Certifying the spin gap of acepentalene in the Hubbard model

The molecule is C₁₀H₆, with the SMILES C1=CC2=C3C1=CC=C3C=C2. Its 10 carbons, numbered in that order, have one π orbital each, and the 12 bonds are 1–2–…–10, 1–5, 3–10 and 4–8. The Hamiltonian is H = −t Σ hᵢⱼ + U Σ nᵢ↑nᵢ↓, where hᵢⱼ = Σσ (c†ᵢσ cⱼσ + h.c.) hops along a bond. Here t = 1 and U = 6, so energies are in units of t.

For 10 π electrons in this finite lattice model, E(S) is the lowest energy with total spin S. Which spin lies lowest, and by how much?

Bounds are rounded outwards (lower ones down, upper ones up). Gaps and ratios come from the rounded numbers.

The Hückel levels are −2.5141, −1.5321 (twice), −0.5720, −0.3473 (twice), 1, 1.8794 (twice) and 2.0861, so 10 free electrons leave an open shell, with two in the two orbitals at −0.3473. The odd ring on atoms 3, 4, 8, 9 and 10 puts the graph outside Lieb's theorem. The table has the first four of the six possible spins.

S | multiplets | free electrons | E(S) ≤ (Lanczos vector)
0 | 19,404 | −13.00 | −4.503
1 | 29,700 | −13.00 | −4.288
2 | 12,375 | −11.42 | −3.825
3 | 1,925 | −8.01 | −2.659

The trial states suggest Δ = E(1) − E(0) ≈ 0.215, but a positive lower bound on Δ needs a lower bound on E(1) above −4.503. We minimize ⟨H⟩ over moments for which ⟨A†B⟩ is a positive semidefinite matrix, and verify the dual solution in interval arithmetic. The sector enters as ⟨A†Z⟩ = 0 for Z = Σnᵢ − 10 and the total Sᶻ − S and S⁺, which annihilate a multiplet's top state. Moments are averaged over the six permutations of the atoms that preserve H. Rung 0 draws A and B from 1, cᵢσ, nᵢ, nᵢ↑nᵢ↓, cᵢ↑cᵢ↓ and the spins Sᵢ, and each later rung adds a family, all together with adjoints, spin-rotated images and i ↔ j.

rung | added | moments | seconds | E(0) ≥ | E(1) ≥ | Δ ≥ | Δ ≤
0 | – | 72 and 127 | 0.2 | −12.886 | −12.886 | −8.383 | 8.598
1 | nᵢ↓cᵢ↑ on the 10 atoms | 98 and 179 | 0.3 | −6.077 | −5.636 | −1.133 | 1.789
2 | Sᶻᵢcⱼ↑ + S⁻ᵢcⱼ↓ on the 12 bonds | 209 and 409 | 0.8 | −5.140 | −4.956 | −0.453 | 0.852
3 | Sᶻᵢcₖ↑ + S⁻ᵢcₖ↓ on the 18 pairs i, k two bonds apart | 501 and 1061 | 6.6 | −4.933 | −4.794 | −0.291 | 0.645
4 | three-site density matrices, ρ ⪰ 0 on the 18 connected triples | 673 and 1461 | 14 | −4.930 | −4.786 | −0.283 | 0.642
5 | c†ᵢσ cⱼσ′ and cᵢσ cⱼσ′ on the 12 bonds | 764 and 1699 | 18 | −4.930 | −4.785 | −0.282 | 0.642
6 | nᵢcⱼ↑ on the 12 bonds | 994 and 2172 | 36 | −4.918 | −4.764 | −0.261 | 0.630
7 | Sᵢ×Sⱼ on the 12 bonds | 1013 and 2248 | 38 | −4.918 | −4.756 | −0.253 | 0.630

No rung proves Δ > 0: the last leaves 0.468 between the bounds on E(1), which is 2.2 times the expected gap. The differences of each rung's two lower bounds, 0.441, 0.184, 0.139, 0.144, 0.145, 0.154 and 0.162 from rung 1 on, are only estimates. At rung 6, a rotation-invariant mixture with only ⟨S²⟩ ≥ 2 has 994 moments and gives E(1) ≥ −4.910, a loss of 0.146. Keeping Sᶻ = 1 but dropping the condition on S⁺ gives −4.764, with no loss at these digits.

Some uncertified moments at rung 7, beside the symmetry-averaged trial states', are:

moment | S = 0, optimum | S = 0, trial | S = 1, optimum | S = 1, trial
⟨Sᶻ₁⟩ | 0.000 | 0.000 | 0.112 | 0.131
⟨Sᶻ₃⟩ | 0.000 | 0.000 | 0.059 | −0.042
⟨Sᶻ₄⟩ | 0.000 | 0.000 | 0.153 | 0.339
⟨h₁₂⟩ | 0.849 | 0.849 | 0.788 | 0.631
⟨h₁₅⟩ | 0.696 | 0.646 | 0.712 | 0.744
⟨h₃₄⟩ | 0.680 | 0.601 | 0.651 | 0.509
electrons per orbital at −1.5321 | 1.665 | 1.601 | 1.651 | 1.583
electrons per orbital at −0.5720 | 1.287 | 1.272 | 1.227 | 1.082
electrons per orbital at −0.3473 | 1.127 | 1.131 | 1.138 | 1.177
electrons per orbital at 1.0000 | 0.438 | 0.499 | 0.488 | 0.603

For other values of U the first rungs give these lower bounds on Δ.

U | E(0) ≤ | E(1) ≤ | difference | rung 1 | rung 2 | rung 3 | rung 4 | rung 5 | rung 6 | rung 7
1 | −10.678 | −10.729 | −0.051 | −0.262 | −0.166 | −0.115 | −0.112 | −0.111 | −0.101 | −0.101
2 | −8.788 | −8.769 | 0.019 | −0.615 | −0.319 | −0.201 | −0.195 | −0.193 | −0.171 | −0.171
4 | −6.114 | −5.890 | 0.224 | −1.044 | −0.462 | −0.295 | −0.287 | −0.286 | −0.261 | −0.258
8 | −3.511 | −3.337 | 0.174 | −1.064 | −0.392 | −0.249 | −0.241 | −0.240 | −0.222 | −0.208
16 | −1.825 | −1.734 | 0.091 | −0.669 | −0.207 | −0.118 | −0.113 | −0.112 | −0.104 | −0.076